A stack of six layers of electrons and holes

Fermions with the Coulomb interaction fill parallel planes, each with density 1/(πr_s²) and a neutralizing background in that plane, with no tunnelling. In Hartree units, we bound the ground-state energy per particle, ε, for d = 0.8, 2 and 5.

Layer | Height z | Charge | r_s | Flavours | Principal masses
1 | 0 | −1 | 2 | 2 | 1, 2
2 | d | −1 | 2 | 2 | 2, 18
3 | 2d | 1 | 3 | 1 | 2
4 | 3d | 1 | 2 | 2 | 1
5 | 4d | 1 | 3 | 2 | 1
6 | 5d | 1 | 2 | 2 | 1, 4

Bounds on ε are rounded outwards (lower ones down, upper ones up). Gaps and the trial's gain come from the printed numbers.

A layer with ν flavours has kinetic energy at least t = 1/(ν m r_s²), and its Fermi sea has the exchange energy −8/(3π√ν r_s), with m the masses' geometric mean and exchange reduced by the ellipse. From above, each layer is independently a sea, a polarized sea or a crystal (a polarized determinant of Gaussians on a triangular lattice). Let x be its share of the particles.

Layer | Share x | t | Exchange | Best state | Kinetic | Potential
1 | 9/44 | 0.0884 | −0.298 | polarized | 0.1768 | −0.4212
2 | 9/44 | 0.0208 | −0.279 | crystal | 0.0997 | −0.4716
3 | 4/44 | 0.0556 | −0.283 | crystal | 0.0704 | −0.3061
4 | 9/44 | 0.1250 | −0.300 | sea | 0.1250 | −0.3001
5 | 4/44 | 0.0556 | −0.200 | polarized | 0.1111 | −0.2829
6 | 9/44 | 0.0625 | −0.291 | polarized | 0.1250 | −0.4120
So Σxt = 0.0708 and ε ≤ −0.257.

From below (Onsager, Lieb–Narnhofer), smear each charge of layer i, and its background, over a ball of radius Rᵢ, and let zᵢⱼ be the layers' distances. By Newton's theorem that can only lower repulsion, and leaves attraction alone if Rᵢ + Rⱼ ≤ zᵢⱼ. The smeared energy is positive, once the self-energies 3x/(5R) are added. A sheet's potential is −2πn|z|, so unsmearing the backgrounds costs xᵢ⟨|zᵢⱼ + h − h′| − zᵢⱼ⟩/r_s,j² for each ordered pair of layers, h and h′ being heights in their balls. Within a layer that's 18xR/(35r_s²). For hollow shells 3/5 and 18/35 become 1/2 and 2/3.

d = 0.8 | 1 | 2 | 3 | 4 | 5 | 6
R | 1.27 | 0.47 | 0.33 | 1.13 | 1.56 | 1.72
R/r_s | 0.64 | 0.24 | 0.11 | 0.57 | 0.52 | 0.86
self-energy | 0.0966 | 0.2611 | 0.1653 | 0.1086 | 0.0350 | 0.0714
own background | 0.0334 | 0.0124 | 0.0017 | 0.0297 | 0.0081 | 0.0452
Opposite charges about touch for 1–3 (1.27 + 0.33 ≤ 1.6), 2–3 (0.47 + 0.33 ≤ 0.8), 1–4 (1.27 + 1.13 ≤ 2.4) and 2–4 (0.47 + 1.13 ≤ 1.6). The overlap 5–6 (1.56 + 1.72 > 0.8) costs 0.0122, 4–5 (1.13 + 1.56 > 0.8) costs 0.0075, 1–2 (1.27 + 0.47 > 0.8) costs 0.0046, 4–6 (1.13 + 1.72 > 1.6) costs 0.0022 and 3–4 (0.33 + 1.13 > 0.8) costs 0.0009. The remaining overlap 3–5 costs less than 0.0001. So ε ≥ 0.0708 − 0.7380 − 0.1305 − 0.0275, which certifies −0.826.

d = 2 | 1 | 2 | 3 | 4 | 5 | 6
R | 2.03 | 1.13 | 0.87 | 2 | 2.1 | 2.03
R/r_s | 1.0 | 0.57 | 0.29 | 1.0 | 0.70 | 1.0
self-energy | 0.0605 | 0.1086 | 0.0627 | 0.0614 | 0.0260 | 0.0605
own background | 0.0534 | 0.0297 | 0.0045 | 0.0526 | 0.0109 | 0.0534
Opposite charges about touch for 2–3 (1.13 + 0.87 ≤ 2). The overlap 5–6 (2.1 + 2.03 > 2) costs 0.0028, 4–5 (2 + 2.1 > 2) costs 0.0027, 1–2 (2.03 + 1.13 > 2) costs 0.0011 and 3–4 (0.87 + 2 > 2) costs 0.0002. The remaining overlap 4–6 costs less than 0.0001. So ε ≥ 0.0708 − 0.3797 − 0.2045 − 0.0069, which certifies −0.521.

d = 5 | 1 | 2 | 3 | 4 | 5 | 6
R | 2.2 | 2.1 | 2.9 | 2.2 | 3.2 | 2.2
R/r_s | 1.1 | 1.1 | 0.97 | 1.1 | 1.1 | 1.1
self-energy | 0.0558 | 0.0584 | 0.0188 | 0.0558 | 0.0170 | 0.0558
own background | 0.0579 | 0.0552 | 0.0151 | 0.0579 | 0.0166 | 0.0579
Opposite charges about touch for 2–3 (2.1 + 2.9 ≤ 5). The overlaps 3–4, 4–5 and 5–6 together cost less than 0.0001. So ε ≥ 0.0708 − 0.2616 − 0.2606 − 0.0001, which certifies −0.452.

ε ≥ | d = 0.8 | d = 2 | d = 5
equal shells | −1.240 (R = 0.4) | −0.580 (R = 1) | −0.477 (R = 1.83)
unequal shells | −0.765 | −0.518 | −0.472
unequal balls | −0.826 | −0.521 | −0.452
best gap/0.328, the trial's gain over Σxt | 155% | 80% | 59%